Checking a proposed bound for the Majorana–Hubbard model on a graph of eight sites and eleven bonds

The γᵢ are Hermitian, with γᵢγⱼ + γⱼγᵢ = 2δᵢⱼ, and act on 16 states, of both fermion parities. A string is a Hermitian product such as iγ₁γ₂, and squares to 1. A bound on the lowest eigenvalue E₀ is claimed by adding the numbered lines. Is the proof sound, and is the claim true?
  (a) H = iγ₁γ₂ + iγ₁γ₃ + iγ₂γ₄ + 3iγ₂γ₅ + 3iγ₃γ₅ + iγ₃γ₆ + 3iγ₃γ₇ + 3iγ₄γ₅ + 3iγ₅γ₈ + 3iγ₆γ₇ + iγ₇γ₈ + γ₁γ₂γ₃γ₅ + γ₃γ₅γ₇γ₈
    (1) 3iγ₃γ₇ + 3iγ₅γ₈ + γ₃γ₅γ₇γ₈ ≥ −5, as the strings commute, and their product keeps the three terms from all being negative
    (2) iγ₁γ₃ + 3iγ₂γ₅ + γ₁γ₂γ₃γ₅ ≥ −3, as one term is frustrated
    (3) iγ₁γ₂ + iγ₂γ₄ ≥ −√2, as these anticommute
    (4) 3iγ₃γ₅ + 3iγ₄γ₅ + iγ₃γ₆ ≥ −√19, as these anticommute
    (5) 3iγ₆γ₇ + iγ₇γ₈ ≥ −√10, as these anticommute
    Claim: E₀ ≥ −8 − √2 − √10 − √19
  (b) H = 3iγ₁γ₂ − 2iγ₁γ₃ + iγ₂γ₄ + iγ₂γ₅ + iγ₃γ₅ + iγ₃γ₆ + iγ₃γ₇ + iγ₄γ₅ − 2iγ₅γ₈ + iγ₆γ₇ + 3iγ₇γ₈ − 2γ₁γ₂γ₃γ₅ − 2γ₃γ₅γ₇γ₈
    (1) −2iγ₁γ₃ + iγ₂γ₅ − 2γ₁γ₂γ₃γ₅ ≥ −3, as one term is frustrated
    (2) iγ₃γ₅ + 3iγ₇γ₈ − 2γ₃γ₅γ₇γ₈ ≥ −4, as one term is frustrated
    (3) 3iγ₁γ₂ + iγ₂γ₄ ≥ −√10, as these anticommute
    (4) iγ₄γ₅ − 2iγ₅γ₈ ≥ −√5, as these anticommute
    (5) iγ₃γ₇ + iγ₆γ₇ ≥ −√2, as these anticommute
    Claim: E₀ ≥ −7 − √2 − √5 − √10

Proved bounds are rounded outwards (lower ones down, upper ones up). Percentages come from the rounded numbers as printed.

(a) Line by line:
(1) (iγ₃γ₇)(iγ₅γ₈) = γ₃γ₅γ₇γ₈, so when the first two terms are negative the third is positive. The cheapest term to give up leaves −5.
(2) (iγ₁γ₃)(iγ₂γ₅) = γ₁γ₂γ₃γ₅, so when the first two terms are negative the third is positive. The cheapest term to give up leaves −3.
(3) (iγ₁γ₂ + iγ₂γ₄)² = 2, so the minimum is −√2.
(4) iγ₄γ₅ and iγ₃γ₆ commute, and leave the cross term 2(3iγ₄γ₅)(iγ₃γ₆) = −6γ₃γ₄γ₅γ₆. The square is 19 − 6γ₃γ₄γ₅γ₆, so the minimum is −5, not −√19.
(5) (3iγ₆γ₇ + iγ₇γ₈)² = 10, so the minimum is −√10.
The left sides add up to H. With line (4) corrected, the argument proves only E₀ ≥ −5 − 3 − √2 − 5 − √10 = −13 − √2 − √10 ≥ −17.5765, against the claimed −8 − √2 − √10 − √19 ≈ −16.9354.

For an upper bound, start from the uniform mixture with iγ₁γ₂ = iγ₄γ₅ = iγ₃γ₇ = −1. With c = cos θ and s = sin θ, U = exp(iθG/2) has U†PU = cP + i·sPG if P anticommutes with G. Apply U in turn for
  G = iγ₃γ₆, c₁ = 21/29, s₁ = 20/29
  G = iγ₃γ₄, c₂ = 4/5, s₂ = −3/5
  G = iγ₂γ₄, c₃ = 15/17, s₃ = −8/17
  G = iγ₃γ₈, c₄ = 15/17, s₄ = −8/17
Only products of the fixed strings have nonzero means in the starting state, so ⟨iγ₁γ₂⟩ = −c₃ = −15/17, ⟨iγ₁γ₃⟩ = ⟨iγ₂γ₄⟩ = ⟨iγ₃γ₆⟩ = ⟨γ₃γ₅γ₇γ₈⟩ = 0, ⟨iγ₂γ₅⟩ = c₂s₃ = −32/85, ⟨iγ₃γ₅⟩ = s₂c₄ = −9/17, ⟨iγ₃γ₇⟩ = −c₁c₂c₄ = −252/493, ⟨iγ₄γ₅⟩ = −c₂c₃ = −12/17, ⟨iγ₅γ₈⟩ = −s₂s₄ = −24/85, ⟨iγ₆γ₇⟩ = −s₁ = −20/29, ⟨iγ₇γ₈⟩ = c₁c₂s₄ = −672/2465, ⟨γ₁γ₂γ₃γ₅⟩ = s₂c₃c₄ = −135/289. This gives ⟨H⟩ = −15/17 + 3·(−32/85) + 3·(−9/17) + 3·(−252/493) + 3·(−12/17) + 3·(−24/85) + 3·(−20/29) − 672/2465 − 135/289 ≤ −10.9068. That does not contradict the claim.

On any set of mutually anticommuting strings P, Σ⟨P⟩² ≤ 1, because the operator Σ⟨P⟩P has the mean Σ⟨P⟩² and squares to that same number. These inequalities can be added with weights. The weighted sets
  3 × {iγ₁γ₂, iγ₂γ₄, iγ₂γ₅}
  1 × {iγ₂γ₄, iγ₄γ₅, γ₁γ₂γ₃γ₅}
  4 × {iγ₁γ₃, iγ₃γ₅, iγ₃γ₆, iγ₃γ₇}
  10 × {iγ₂γ₅, iγ₃γ₅, iγ₄γ₅, iγ₅γ₈}
  2 × {iγ₄γ₅, iγ₅γ₈, γ₁γ₂γ₃γ₅}
  6 × {iγ₃γ₇, iγ₆γ₇, iγ₇γ₈}
  3 × {iγ₃γ₆, iγ₆γ₇, γ₃γ₅γ₇γ₈}
add up to 3⟨iγ₁γ₂⟩² + 4⟨iγ₁γ₃⟩² + 4⟨iγ₂γ₄⟩² + 13⟨iγ₂γ₅⟩² + 14⟨iγ₃γ₅⟩² + 7⟨iγ₃γ₆⟩² + 10⟨iγ₃γ₇⟩² + 13⟨iγ₄γ₅⟩² + 12⟨iγ₅γ₈⟩² + 9⟨iγ₆γ₇⟩² + 6⟨iγ₇γ₈⟩² + 3⟨γ₁γ₂γ₃γ₅⟩² + 3⟨γ₃γ₅γ₇γ₈⟩² ≤ 29. By Cauchy–Schwarz, with each squared coupling divided by its coefficient in that sum,
  ⟨H⟩² ≤ 29·(1/3 + 1/4 + 1/4 + 9/13 + 9/14 + 1/7 + 9/10 + 9/13 + 9/12 + 9/9 + 1/6 + 1/3 + 1/3) = 1027151/5460,
so E₀ ≥ −13.7158. The claim is true, though its proof was not sound.

Hence −13.7158 ≤ E₀ ≤ −10.9068, a gap of 26% of the trial energy's depth below the spectrum's mean (at 0). Numerically (uncertified) E₀ ≈ −11.5338, so the lower bound has 78% of the slack.

(b) Line by line:
(1) (−iγ₁γ₃)(iγ₂γ₅) = −γ₁γ₂γ₃γ₅, so when the first two terms are negative the third is positive. The cheapest term to give up leaves −3.
(2) (iγ₃γ₅)(iγ₇γ₈) = −γ₃γ₅γ₇γ₈, so when the first two terms are negative the third is positive. The cheapest term to give up leaves −4.
(3) (3iγ₁γ₂ + iγ₂γ₄)² = 10, so the minimum is −√10.
(4) (iγ₄γ₅ − 2iγ₅γ₈)² = 5, so the minimum is −√5.
(5) (iγ₃γ₇ + iγ₆γ₇)² = 2, so the minimum is −√2.
The left sides add up to H − (iγ₃γ₆), not to H. With the missing term bounded by its size, the argument proves only E₀ ≥ −3 − 4 − √10 − √5 − √2 − 1 = −8 − √2 − √5 − √10 ≥ −14.8126, against the claimed −7 − √2 − √5 − √10 ≈ −13.8126.

For an upper bound, start from the state with iγ₁γ₂ = iγ₄γ₅ = iγ₃γ₆ = iγ₇γ₈ = −1. Apply U in turn for
  G = iγ₅γ₆, c₁ = 3/5, s₁ = 4/5
  G = iγ₅γ₇, c₂ = 24/25, s₂ = 7/25
  G = iγ₂γ₃, c₃ = 24/25, s₃ = −7/25
Then ⟨iγ₁γ₂⟩ = −c₃ = −24/25, ⟨iγ₁γ₃⟩ = −s₃ = 7/25, ⟨iγ₂γ₄⟩ = ⟨iγ₆γ₇⟩ = 0, ⟨iγ₂γ₅⟩ = −s₁c₂s₃ = 672/3125, ⟨iγ₃γ₅⟩ = s₁c₂c₃ = 2304/3125, ⟨iγ₃γ₆⟩ = −c₁c₃ = −72/125, ⟨iγ₃γ₇⟩ = s₁s₂c₃ = 672/3125, ⟨iγ₄γ₅⟩ = −c₁c₂ = −72/125, ⟨iγ₅γ₈⟩ = s₂ = 7/25, ⟨iγ₇γ₈⟩ = −c₂ = −24/25, ⟨γ₁γ₂γ₃γ₅⟩ = s₁c₂ = 96/125, ⟨γ₃γ₅γ₇γ₈⟩ = s₁c₃ = 96/125. This gives ⟨H⟩ = 3·(−24/25) − 2·(7/25) + 672/3125 + 2304/3125 − 72/125 + 672/3125 − 72/125 − 2·(7/25) + 3·(−24/25) − 2·(96/125) − 2·(96/125) ≤ −9.9366. That does not contradict the claim.

The weighted sets
  1 × {iγ₁γ₂, iγ₁γ₃}
  4 × {iγ₁γ₂, iγ₂γ₄, iγ₂γ₅}
  1 × {iγ₁γ₃, iγ₃γ₅, iγ₃γ₆, iγ₃γ₇}
  1 × {iγ₂γ₅, iγ₃γ₅, iγ₄γ₅, iγ₅γ₈}
  4 × {iγ₄γ₅, iγ₅γ₈, γ₁γ₂γ₃γ₅}
  4 × {iγ₃γ₇, iγ₆γ₇, iγ₇γ₈}
  1 × {iγ₅γ₈, iγ₇γ₈}
  4 × {iγ₁γ₃, iγ₃γ₆, γ₃γ₅γ₇γ₈}
add up to 5⟨iγ₁γ₂⟩² + 6⟨iγ₁γ₃⟩² + 4⟨iγ₂γ₄⟩² + 5⟨iγ₂γ₅⟩² + 2⟨iγ₃γ₅⟩² + 5⟨iγ₃γ₆⟩² + 5⟨iγ₃γ₇⟩² + 5⟨iγ₄γ₅⟩² + 6⟨iγ₅γ₈⟩² + 4⟨iγ₆γ₇⟩² + 5⟨iγ₇γ₈⟩² + 4⟨γ₁γ₂γ₃γ₅⟩² + 4⟨γ₃γ₅γ₇γ₈⟩² ≤ 20. By Cauchy–Schwarz,
  ⟨H⟩² ≤ 20·(9/5 + 4/6 + 1/4 + 1/5 + 1/2 + 1/5 + 1/5 + 1/5 + 4/6 + 1/4 + 9/5 + 4/4 + 4/4) = 524/3,
so E₀ ≥ −13.2162. The claim is true, though its proof was not sound.

Hence −13.2162 ≤ E₀ ≤ −9.9366, a gap of 33% of the trial energy's depth below the spectrum's mean (at 0). Numerically E₀ ≈ −10.1605, so the lower bound has 93% of the slack.